Bazley against Temple for masses 3/2, 1 and 5 and charges −1/2, −1 and 10

In the 3D continuum (ħ = 1), three particles with masses 3/2, 1 and 5 and charges −1/2, −1 and 10 have
H = p₁²/3 + p₂²/2 + p₃²/10 + 1/(2r₁₂) − 5/r₁₃ − 10/r₂₃.
E is the bottom of the spectrum at zero total momentum.

Final and intermediate bounds are rounded outwards (lower ones down, upper ones up), with the masses around a fixed centre rounded up. Gaps come from the printed bounds.

1. Bazley's projection. Since p₃² = (p₁ + p₂)² = −p₁²/4 + p₂²/5 + 0.8((5/4)p₁ + p₂)², the kinetic energy is at least that of masses 1.63 and 0.962 around a fixed centre. Without 1/(2r₁₂) the ground state is exp(−8.15r₁₃ − 9.62r₂₃), at −163/8 − 48.1 = −68.475, and the next level is 489/32 higher. That alone gives E ≥ −68.475. The bare ground state has ⟨r₁₂⟩ = 3/16.3 + 3/19.24 − (3·8.15² + 7·8.15·9.62 + 3·9.62²)/(2·17.77³) ≤ 0.2486, so by Cauchy–Schwarz 1/(2r₁₂) is at least (1/2)/0.2486 times its projector. That lifts this one state and leaves the next level where it is.
E ≥ −68.475 + min((1/2)/0.2486, 489/32) ≥ −66.464. It also shows that H's second level is at least −53.194.

2. Unscreened exponents. For ψ = exp(−5.77r₁₃ − 8.33r₂₃),
Hψ/ψ = −16818079/300000 + 1/(1500r₁₃) − 0.004/r₂₃ + 1/(2r₁₂) − 9.61282·cos θ, with θ the angle at 3.
1/r₁₃ has mean and standard deviation 5.77, and 1/r₂₃ has 8.33; cos θ has mean 0 and variance 1/3. These are independent. Particle 2's cloud has the potential 1/r − (8.33 + 1/r)e^(−16.66r), and ⟨1/r₁₂²⟩ = ∫k dk/((1 + k²/133.1716)(1 + k²/277.5556))².
⟨1/r₁₂⟩ = 5.77·8.33·(5.77² + 3·5.77·8.33 + 8.33²)/14.1³ ≈ 4.23291
⟨1/r₁₂²⟩ = 2·48.0641²·102.6818/36.096² − 8·48.0641⁴·ln(8.33/5.77)/36.096³ ≈ 30.7812, so Var(1/r₁₂) ≈ 12.864
⟨1/(r₁₂r₁₃)⟩ = 5.77²·8.33·22.43/14.1² ≈ 31.2887, so their covariance is about 6.8648
⟨1/(r₁₂r₂₃)⟩ = 8.33²·5.77·19.87/14.1² ≈ 40.0152, so their covariance is about 4.7551
⟨cos θ/r₁₂⟩ = 48.0641²/14.1³ ≈ 0.82411
H's mean is −16818079/300000 + (1/1500)·5.77 − 0.004·8.33 + (1/2)·4.23291, between −53.974 and −53.973, so E ≤ −53.973. Its variance, about ((1/1500)·5.77)² + (0.004·8.33)² + 9.61282²/3 + (1/4)·12.864 + (1/1500)·6.8648 − 0.004·4.7551 − 9.61282·0.82411, is at most 26.09.
Temple's inequality, mean − variance/(second level − mean), gives E ≥ −53.974 − 26.09/(53.973 − 53.194) ≥ −87.466.

3. Screened exponents. For ψ = exp(−5.5r₁₃ − 8.3r₂₃),
Hψ/ψ = −163327/3000 − 7/(30r₁₃) − 0.04/r₂₃ + 1/(2r₁₂) − 9.13·cos θ.
1/r₁₃ has mean and standard deviation 5.5, and 1/r₂₃ has 8.3.
⟨1/r₁₂⟩ = 5.5·8.3·(5.5² + 3·5.5·8.3 + 8.3²)/13.8³ ≈ 4.100918
⟨1/r₁₂²⟩ = 2·45.65²·99.14/38.64² − 8·45.65⁴·ln(8.3/5.5)/38.64³ ≈ 28.93877, so Var(1/r₁₂) ≈ 12.121
⟨1/(r₁₂r₁₃)⟩ = 5.5²·8.3·22.1/13.8² ≈ 29.13651, so their covariance is about 6.5815
⟨1/(r₁₂r₂₃)⟩ = 8.3²·5.5·19.3/13.8² ≈ 38.39883, so their covariance is about 4.3612
⟨cos θ/r₁₂⟩ = 45.65²/13.8³ ≈ 0.79295
H's mean is −163327/3000 − (7/30)·5.5 − 0.04·8.3 + (1/2)·4.100918, between −54.008 and −54.007, so E ≤ −54.007. Its variance, about ((7/30)·5.5)² + (0.04·8.3)² + 9.13²/3 + (1/4)·12.121 − (7/30)·6.5815 − 0.04·4.3612 − 9.13·0.79295, is at most 23.63.
Temple's inequality gives E ≥ −54.008 − 23.63/(54.007 − 53.194) ≥ −83.074.

Result: −66.464 ≤ E ≤ −54.007. Relative to the trial state's total binding, 54.007, the gaps are 26.8% (no repulsion), 23.1% (Bazley), 62.0% (Temple, unscreened exponents) and 53.8% (Temple, screened exponents). A large basis gives −54.267 (uncertified), 12.197 above the lower bound and 0.26 below the upper. By Eckart's inequality, the ground state's weight in exp(−5.5r₁₃ − 8.3r₂₃) is at least (54.007 − 53.194)/(66.464 − 53.194) ≥ 0.06.

Second case. Three particles with masses 3/2, 1 and 5 and charges −3/4, −1 and 10 have
H = p₁²/3 + p₂²/2 + p₃²/10 + 3/(4r₁₂) − 15/(2r₁₃) − 10/r₂₃.

1. Bazley's projection. Since p₃² = (p₁ + p₂)² = p₁²/10 − p₂²/9 + (10/9)(0.9p₁ + p₂)², the kinetic energy is at least that of masses 1.46 and 1.03 around a fixed centre. Without 3/(4r₁₂) the ground state is exp(−10.95r₁₃ − 10.3r₂₃), at −657/16 − 103/2 = −1481/16, and the next level is 1971/64 higher. That alone gives E ≥ −92.563. The bare ground state has ⟨r₁₂⟩ = 3/21.9 + 3/20.6 − (3·10.95² + 7·10.95·10.3 + 3·10.3²)/(2·(85/4)³) ≤ 0.2062, so by Cauchy–Schwarz 3/(4r₁₂) is at least (3/4)/0.2062 times its projector.
E ≥ −1481/16 + min((3/4)/0.2062, 1971/64) ≥ −88.926. It also shows that H's second level is at least −61.766.

2. Unscreened exponents. For ψ = exp(−8.65r₁₃ − 8.33r₂₃),
Hψ/ψ = −22216927/300000 − 1/(300r₁₃) − 0.004/r₂₃ + 3/(4r₁₂) − 14.4109·cos θ, with θ the angle at 3.
1/r₁₃ has mean and standard deviation 8.65, and 1/r₂₃ has 8.33; cos θ has mean 0 and variance 1/3. These are independent. Particle 2's cloud has the potential 1/r − (8.33 + 1/r)e^(−16.66r), and ⟨1/r₁₂²⟩ = ∫k dk/((1 + k²/299.29)(1 + k²/277.5556))².
⟨1/r₁₂⟩ = 8.65·8.33·(8.65² + 3·8.65·8.33 + 8.33²)/16.98³ ≈ 5.30399
⟨1/r₁₂²⟩ = 2·72.0545²·144.2114/5.4336² − 8·72.0545⁴·ln(8.65/8.33)/5.4336³ ≈ 48.0159, so Var(1/r₁₂) ≈ 19.884
⟨1/(r₁₂r₁₃)⟩ = 8.65²·8.33·25.31/16.98² ≈ 54.7134, so their covariance is about 8.8339
⟨1/(r₁₂r₂₃)⟩ = 8.33²·8.65·25.63/16.98² ≈ 53.3555, so their covariance is about 9.1733
⟨cos θ/r₁₂⟩ = 72.0545²/16.98³ ≈ 1.0605
H's mean is −22216927/300000 − (1/300)·8.65 − 0.004·8.33 + (3/4)·5.30399, between −70.141 and −70.140, so E ≤ −70.140. Its variance, about ((1/300)·8.65)² + (0.004·8.33)² + 14.4109²/3 + (9/16)·19.884 − 0.005·8.8339 − 0.006·9.1733 − 21.61635·1.0605, is at most 57.39.
Temple's inequality, mean − variance/(second level − mean), gives E ≥ −70.141 − 57.39/(70.140 − 61.766) ≥ −76.995.

3. Screened exponents. For ψ = exp(−8.4r₁₃ − 8.1r₂₃),
Hψ/ψ = −69.942 − 0.22/r₁₃ − 0.28/r₂₃ + 3/(4r₁₂) − 13.608·cos θ.
1/r₁₃ has mean and standard deviation 8.4, and 1/r₂₃ has 8.1.
⟨1/r₁₂⟩ = 8.4·8.1·(8.4² + 3·8.4·8.1 + 8.1²)/16.5³ ≈ 5.15420
⟨1/r₁₂²⟩ = 2·68.04²·136.17/4.95² − 8·68.04⁴·ln(8.4/8.1)/4.95³ ≈ 45.3420, so Var(1/r₁₂) ≈ 18.776
⟨1/(r₁₂r₁₃)⟩ = 8.4²·8.1·24.6/16.5² ≈ 51.6429, so their covariance is about 8.3476
⟨1/(r₁₂r₂₃)⟩ = 8.1²·8.4·24.9/16.5² ≈ 50.4058, so their covariance is about 8.6568
⟨cos θ/r₁₂⟩ = 68.04²/16.5³ ≈ 1.0306
H's mean is −69.942 − 0.22·8.4 − 0.28·8.1 + (3/4)·5.15420, between −70.193 and −70.192, so E ≤ −70.192. Its variance, about (0.22·8.4)² + (0.28·8.1)² + 13.608²/3 + (9/16)·18.776 − 0.33·8.3476 − 0.42·8.6568 − 20.412·1.0306, is at most 53.42.
Temple's inequality gives E ≥ −70.193 − 53.42/(70.192 − 61.766) ≥ −76.533.

Result: −76.533 ≤ E ≤ −70.192. Relative to the trial state's total binding, 70.192, the gaps are 31.9% (no repulsion), 26.7% (Bazley), 9.7% (Temple, unscreened exponents) and 9.0% (Temple, screened exponents). A large basis gives −70.603 (uncertified). By Eckart's inequality, the ground state's weight in exp(−8.4r₁₃ − 8.1r₂₃) is at least (70.192 − 61.766)/(76.533 − 61.766) ≥ 0.57.

Third case. Three particles with masses 3/2, 1 and 5 and charges −1, −1 and 20 have
H = p₁²/3 + p₂²/2 + p₃²/10 + 1/r₁₂ − 20/r₁₃ − 20/r₂₃.

1. Bazley's projection. Since p₃² = (p₁ + p₂)² = p₁²/4 − p₂²/3 + (4/3)((3/4)p₁ + p₂)², the kinetic energy is at least that of masses 1.40 and 1.08 around a fixed centre. Without 1/r₁₂ the ground state is exp(−28r₁₃ − 21.6r₂₃), at −280 − 216 = −496, and the next level is 162 higher. That alone gives E ≥ −496. The bare ground state has ⟨r₁₂⟩ = 3/56 + 3/43.2 − (3·28² + 7·28·21.6 + 3·21.6²)/(2·49.6³) ≤ 0.09030, so by Cauchy–Schwarz 1/r₁₂ is at least 1/0.09030 times its projector.
E ≥ −496 + min(1/0.09030, 162) ≥ −484.93. It also shows that H's second level is at least −334.

2. Unscreened exponents. For ψ = exp(−23.1r₁₃ − 16.7r₂₃),
Hψ/ψ = −398.565 + 0.02/r₁₃ + 0.04/r₂₃ + 1/r₁₂ − 77.154·cos θ, with θ the angle at 3.
1/r₁₃ has mean and standard deviation 23.1, and 1/r₂₃ has 16.7; cos θ has mean 0 and variance 1/3. These are independent. Particle 2's cloud has the potential 1/r − (16.7 + 1/r)e^(−33.4r), and ⟨1/r₁₂²⟩ = ∫k dk/((1 + k²/2134.44)(1 + k²/1115.56))².
⟨1/r₁₂⟩ = 23.1·16.7·(23.1² + 3·23.1·16.7 + 16.7²)/39.8³ ≈ 12.05323
⟨1/r₁₂²⟩ = 2·385.77²·812.5/254.72² − 8·385.77⁴·ln(23.1/16.7)/254.72³ ≈ 249.2294, so Var(1/r₁₂) ≈ 103.95
⟨1/(r₁₂r₁₃)⟩ = 23.1²·16.7·56.5/39.8² ≈ 317.8504, so their covariance is about 39.421
⟨1/(r₁₂r₂₃)⟩ = 16.7²·23.1·62.9/39.8² ≈ 255.8170, so their covariance is about 54.528
⟨cos θ/r₁₂⟩ = 385.77²/39.8³ ≈ 2.3605
H's mean is −398.565 + 0.02·23.1 + 0.04·16.7 + 12.05323, between −385.39 and −385.38, so E ≤ −385.38. Its variance, about (0.02·23.1)² + (0.04·16.7)² + 77.154²/3 + 103.95 + 0.04·39.421 + 0.08·54.528 − 154.308·2.3605, is at most 1731.
Temple's inequality, mean − variance/(second level − mean), gives E ≥ −385.39 − 1731/(385.38 − 334) ≥ −419.09.

3. Screened exponents. For ψ = exp(−23r₁₃ − 16.3r₂₃),
Hψ/ψ = −582971/1500 − 1/(15r₁₃) − 0.44/r₂₃ + 1/r₁₂ − 74.98·cos θ.
1/r₁₃ has mean and standard deviation 23, and 1/r₂₃ has 16.3.
⟨1/r₁₂⟩ = 23·16.3·(23² + 3·23·16.3 + 16.3²)/39.3³ ≈ 11.8550
⟨1/r₁₂²⟩ = 2·374.9²·794.69/263.31² − 8·374.9⁴·ln(23/16.3)/263.31³ ≈ 241.253, so Var(1/r₁₂) ≈ 100.71
⟨1/(r₁₂r₁₃)⟩ = 23²·16.3·55.6/39.3² ≈ 310.408, so their covariance is about 37.743
⟨1/(r₁₂r₂₃)⟩ = 16.3²·23·62.3/39.3² ≈ 246.494, so their covariance is about 53.258
⟨cos θ/r₁₂⟩ = 374.9²/39.3³ ≈ 2.3155
H's mean is −582971/1500 − (1/15)·23 − 0.44·16.3 + 11.8550, between −385.50 and −385.49, so E ≤ −385.49. Its variance, about ((1/15)·23)² + (0.44·16.3)² + 74.98²/3 + 100.71 − (2/15)·37.743 − 0.88·53.258 − 149.96·2.3155, is at most 1630.
Temple's inequality gives E ≥ −385.50 − 1630/(385.49 − 334) ≥ −417.16.

Result: −417.16 ≤ E ≤ −385.49. Relative to the trial state's total binding, 385.49, the gaps are 28.7% (no repulsion), 25.8% (Bazley), 8.7% (Temple, unscreened exponents) and 8.2% (Temple, screened exponents). A large basis gives −388.04 (uncertified). By Eckart's inequality, the ground state's weight in exp(−23r₁₃ − 16.3r₂₃) is at least (385.49 − 334)/(417.16 − 334) ≥ 0.61.